Building the Kantorovich potential of five electrons on 10 sites of a kagome lattice

A finite lattice model has five electrons, at most one per site. Along two unit vectors at 60°, the sites are A (2,0), B (1,1), C (0,2), D (1,2), E (2,2), F (1,3), G (0,4), H (1,4), J (2,4), K (1,5):

    A
   B
  C D E
     F
    G H J
       K

The Coulomb pair energy 60/r is rounded to w = 60, 35, 30, 23, 20, 17, 17, 15, 13 at squared distances r² = 1, 3, 4, 7, 9, 12, 13, 16, 21. The mean occupations are ρ = A 0.2, B 0.4, C 0.5, D 0.7, E 0.7, F 0.7, G 0.6, H 0.5, J 0.4, K 0.3. A plan is a mixture of configurations (lists of occupied sites) with these means, and V is the least mean repulsion of any plan. No quantum state with these occupations has less.

The pair energies are
   B  C  D  E  F  G  H  J  K
A 60 30 35 30 23 17 17 15 13
B    60 60 35 30 23 20 17 15
C       60 30 35 30 23 17 17
D          60 60 35 30 23 20
E             60 30 35 30 23
F                60 60 35 30
G                   60 30 35
H                      60 60
J                         60

Given any potential u on the sites, call a configuration's repulsion minus its sum of u its net energy. If c is the lowest of the 252 net energies, averaging gives V ≥ c + Σ u_i ρ_i. Start from the Hartree potential Σ_{j≠i} w_ij ρ_j, rounded: u = A 129, B 165, C 159, D 196, E 173, F 207, G 168, H 188, J 146, K 143. The lowest is ACEFK, with c = 291 − 129 − 159 − 173 − 207 − 143 = −520, so V ≥ −520 + 870.6 = 350.6.

If every lowest configuration has at most k electrons in a set S, but ρ(S) > k, raising u on S by δ gains δ(ρ(S) − k), until a fuller configuration ties. Each step scans many sets for an S with a large gain. It lists the configurations that are lowest, then one that ties with them soonest and its present net energy. A site written twice counts double, and is raised by 2δ.
1. S = CDEFGHJK has ρ = 4.4 but gets 4 from ACEFK. CDEHK has 5 there, at 358 − 159 − 196 − 173 − 188 − 143 = −501, so δ = 19. Now u = (129, 165, 178, 215, 192, 226, 187, 207, 165, 162), c = −596, V ≥ 358.2.
2. S = BDEFGHJ has ρ = 4 but gets at most 3 from ACEFK, CDEHK. CDEGJ has 4 there, at 345 − 178 − 215 − 192 − 187 − 165 = −592, so δ = 4. Now u = (129, 169, 178, 219, 196, 230, 191, 211, 169, 162), c = −608, V ≥ 362.2.
3. S = DEF has ρ = 2.1 but gets 2 from CDEGJ, CDEHK. CDEFK has 3 there, at 395 − 178 − 219 − 196 − 230 − 162 = −590, so δ = 18. Now u = (129, 169, 178, 237, 214, 248, 191, 211, 169, 162), c = −644, V ≥ 364.
4. S = ABCDEFGH has ρ = 4.3 but gets 4 from CDEFK, CDEGJ, CDEHK. CDEGH has 5 there, at 393 − 178 − 237 − 214 − 191 − 211 = −638, so δ = 6. Now u = (135, 175, 184, 243, 220, 254, 197, 217, 169, 162), c = −668, V ≥ 365.8.
5. S = BFHJ has ρ = 2 but gets 1 from CDEFK, CDEGH, CDEGJ, CDEHK. ACEFH has 2 there, at 343 − 135 − 184 − 220 − 254 − 217 = −667, so δ = 1. Now u = (135, 176, 184, 243, 220, 255, 197, 218, 170, 162), c = −669, V ≥ 366.8.
6. S = ADFG has ρ = 2.2 but gets at most 2 from ACEFH, BDFHK, BEFGK, CDEFK, CDEGH, CDEGJ, CDEHK, CEFGJ. ADFGJ has 4 there, at 333 − 135 − 243 − 255 − 197 − 170 = −667, so δ = 2/2 = 1. Now u = (136, 176, 184, 244, 220, 256, 198, 218, 170, 162), c = −671, V ≥ 367.
7. S = BDEEFHJ has ρ = 4.1 but gets at most 4 from ACEFH, ADFGJ, BDFGJ, BDFHK, BEFGK, CDEFK, CDEGH, CDEGJ, CEFGJ. BEFGJ has 5 there, at 350 − 176 − 220 − 256 − 198 − 170 = −670, so δ = 1. Now u = (136, 177, 184, 245, 222, 257, 198, 219, 171, 162), c = −675, V ≥ 367.1.
8. S = ADEFGHJK has ρ = 4.1 but gets 4 from ACEFH, BDFGJ, BDFHK, BEFGJ, BEFGK, CDEFK, CDEGH, CDEGJ, CEFGJ. ADFGJ has 5 there, at 333 − 136 − 245 − 257 − 198 − 171 = −674, so δ = 1. Now u = (137, 177, 184, 246, 223, 258, 199, 220, 172, 163), c = −679, V ≥ 367.2.

The lowest configurations can now be mixed into ρ, and such a plan attains the bound:
probability | configuration | repulsion | sum of u
0.2 | BDFHK | 60 + 30 + 20 + 15 + 60 + 30 + 20 + 60 + 30 + 60 = 385 | 1064
0.2 | BEFGJ | 35 + 30 + 23 + 17 + 60 + 30 + 30 + 60 + 35 + 30 = 350 | 1029
0.2 | CDEGH | 60 + 30 + 30 + 23 + 60 + 35 + 30 + 30 + 35 + 60 = 393 | 1072
0.1 | ACEFH | 30 + 30 + 23 + 17 + 30 + 35 + 23 + 60 + 35 + 60 = 343 | 1022
0.1 | ADFGJ | 35 + 23 + 17 + 15 + 60 + 35 + 23 + 60 + 35 + 30 = 333 | 1012
0.1 | CDEFK | 60 + 30 + 35 + 17 + 60 + 60 + 20 + 60 + 23 + 30 = 395 | 1074
0.1 | CDEGJ | 60 + 30 + 30 + 17 + 60 + 35 + 23 + 30 + 30 + 30 = 345 | 1024
Hence V = 0.2·385 + 0.2·350 + 0.2·393 + 0.1·343 + 0.1·333 + 0.1·395 + 0.1·345 = 367.2, which is 68.25 below the mean field, Σ_{i<j} w_ij ρ_i ρ_j = 435.45. Relative to that 68.25, the gap was 24% initially, 7.3% after step 2, 2.1% after step 4, 0.29% after step 6 and 0.15% after step 7.

An error in the potential leaves the bound valid, at this price:
change | a lowest configuration | change in c | change in Σ u_i ρ_i | loss
u_D + 5 | ADFGJ | −5 | 3.5 | 1.5
u_D − 5 | ACEFH | 0 | −3.5 | 3.5
u_F + 5 | ACEFH | −5 | 3.5 | 1.5
u_F − 5 | CDEGH | 0 | −3.5 | 3.5
u_C + 5 | ACEFH | −5 | 2.5 | 2.5
u_C − 5 | ADFGJ | 0 | −2.5 | 2.5
u_B + 5 | BDFGJ | −5 | 2 | 3
u_B − 5 | ACEFH | 0 | −2 | 2